A conformal image of the disc, of degree 13 and with twofold symmetry

The region is the image of |z| < 1 under f = z + z³/3 + 3z⁵/20 + 3z⁷/28 + z⁹/12 + z¹¹/22 + z¹³/26. Bound the lowest eigenvalue λ of the continuum −∇² with a hard wall.

Bounds are rounded outwards (lower ones down, upper ones up). Gaps and percentages come from the printed bounds.

Here f′ = 1 + z² + 3z⁴/4 + 3z⁶/4 + 3z⁸/4 + z¹⁰/2 + z¹²/2. As (1 − z²)f′ = 1 − z⁴/4 − z¹⁰/4 − z¹⁴/2 has a positive real part, f is close-to-convex and so one-to-one (Kaplan). Pulled back to the disc, with z = r exp(iθ), the problem is −∇²ψ = λ|f′|²ψ. The area is π(1 + 1/3 + 9/80 + 9/112 + 1/16 + 1/44 + 1/52) ≤ 1.63065π, so with j = 2.4048255…, Faber–Krahn gives λ ≥ j²/1.63065 ≥ 3.546. The trial state 1 − r² gives λ ≤ 1/(1/6 + 1/60 + 3/1120 + 1/896 + 1/1760 + 1/6864 + 1/10920) ≤ 5.322. The torsion function solves −∇²w₁ = |f′|² term by term:

source | term of w₁ | ∫source×w₁/π
1 | (1 − r²)/4 | 0.155411
r⁴ | (1 − r⁶)/36 | 0.027974
9r⁸/16 | 9(1 − r¹⁰)/1600 | 0.006560
9r¹²/16 | 9(1 − r¹⁴)/3136 | 0.003608
9r¹⁶/16 | (1 − r¹⁸)/576 | 0.002286
r²⁰/4 | (1 − r²²)/1936 | 0.000702
r²⁴/4 | (1 − r²⁶)/2704 | 0.000515
2r² × cos 2θ | (r² − r⁴)/6 × cos 2θ | 0.021474
3r⁶/2 × cos 2θ | (r² − r⁸)/40 × cos 2θ | 0.006839
9r¹⁰/8 × cos 2θ | 9(r² − r¹²)/1120 × cos 2θ | 0.002854
9r¹⁴/8 × cos 2θ | (r² − r¹⁶)/224 × cos 2θ | 0.001823
3r¹⁸/4 × cos 2θ | (r² − r²⁰)/528 × cos 2θ | 0.000845
r²²/2 × cos 2θ | (r² − r²⁴)/1144 × cos 2θ | 0.000415
3r⁴/2 × cos 4θ | 3(r⁴ − r⁶)/40 × cos 4θ | 0.003716
3r⁸/2 × cos 4θ | (r⁴ − r¹⁰)/56 × cos 4θ | 0.002084
9r¹²/8 × cos 4θ | (r⁴ − r¹⁴)/160 × cos 4θ | 0.001004
3r¹⁶/4 × cos 4θ | 3(r⁴ − r¹⁸)/1232 × cos 4θ | 0.000467
3r²⁰/4 × cos 4θ | (r⁴ − r²²)/624 × cos 4θ | 0.000345
3r⁶/2 × cos 6θ | 3(r⁶ − r⁸)/56 × cos 6θ | 0.001426
3r¹⁰/2 × cos 6θ | (r⁶ − r¹²)/72 × cos 6θ | 0.000912
3r¹⁴/4 × cos 6θ | 3(r⁶ − r¹⁶)/880 × cos 6θ | 0.000317
3r¹⁸/4 × cos 6θ | 3(r⁶ − r²⁰)/1456 × cos 6θ | 0.000234
3r⁸/2 × cos 8θ | (r⁸ − r¹⁰)/24 × cos 8θ | 0.000591
r¹² × cos 8θ | (r⁸ − r¹⁴)/132 × cos 8θ | 0.000273
3r¹⁶/4 × cos 8θ | 3(r⁸ − r¹⁸)/1040 × cos 8θ | 0.000150
r¹⁰ × cos 10θ | (r¹⁰ − r¹²)/44 × cos 10θ | 0.000149
r¹⁴ × cos 10θ | (r¹⁰ − r¹⁶)/156 × cos 10θ | 0.000109
r¹² × cos 12θ | (r¹² − r¹⁴)/52 × cos 12θ | 0.000053

The last column adds up to m₁ ≤ 0.24314. The disc with the same torsional rigidity πm₁ has a lower level (Kohler-Jobin), so λ ≥ j²/√(8m₁) ≥ 4.1466. Iterate −∇²wₙ₊₁ = |f′|²wₙ exactly, with mₙ = ∫|f′|²wₙ/π and m₀ = area/π. Then wₙ has the energy m₂ₙ₋₁/m₂ₙ, an upper bound, and the variance m₂ₙ₋₂/m₂ₙ − (m₂ₙ₋₁/m₂ₙ)². From below, Payne–Rayner's (∫ψ)² ≥ (4π/λ)∫ψ² gives λ²ⁿ⁺¹ ≥ 4/m₂ₙ, and Temple can use λ₂ ≥ 7.09, twice Faber–Krahn's bound (Krahn–Szegő).

n | m₂ₙ₋₁ | m₂ₙ | variance | Payne–Rayner | Temple | upper | Temple's gap/upper | time so far
1 | 0.243134 | 0.0479206 | 8.286 | 4.3703 | 0.964 | 5.0737 | 81% | 9 ms
2 | 0.00978102 | 0.00201370 | 0.205 | 4.5668 | 4.765 | 4.8573 | 1.9% | 70 ms
3 | 0.000415764 | 8.59338×10⁻⁵ | 0.025 | 4.6434 | 4.827 | 4.839 | 0.25% | 0.2 s

The best mixtures of the first two, three and four iterates put λ in [4.786, 4.845], [4.8330, 4.8349] and [4.834762, 4.834771]. Against the last upper bound, Faber–Krahn is 27% too low, and Kohler-Jobin 14%.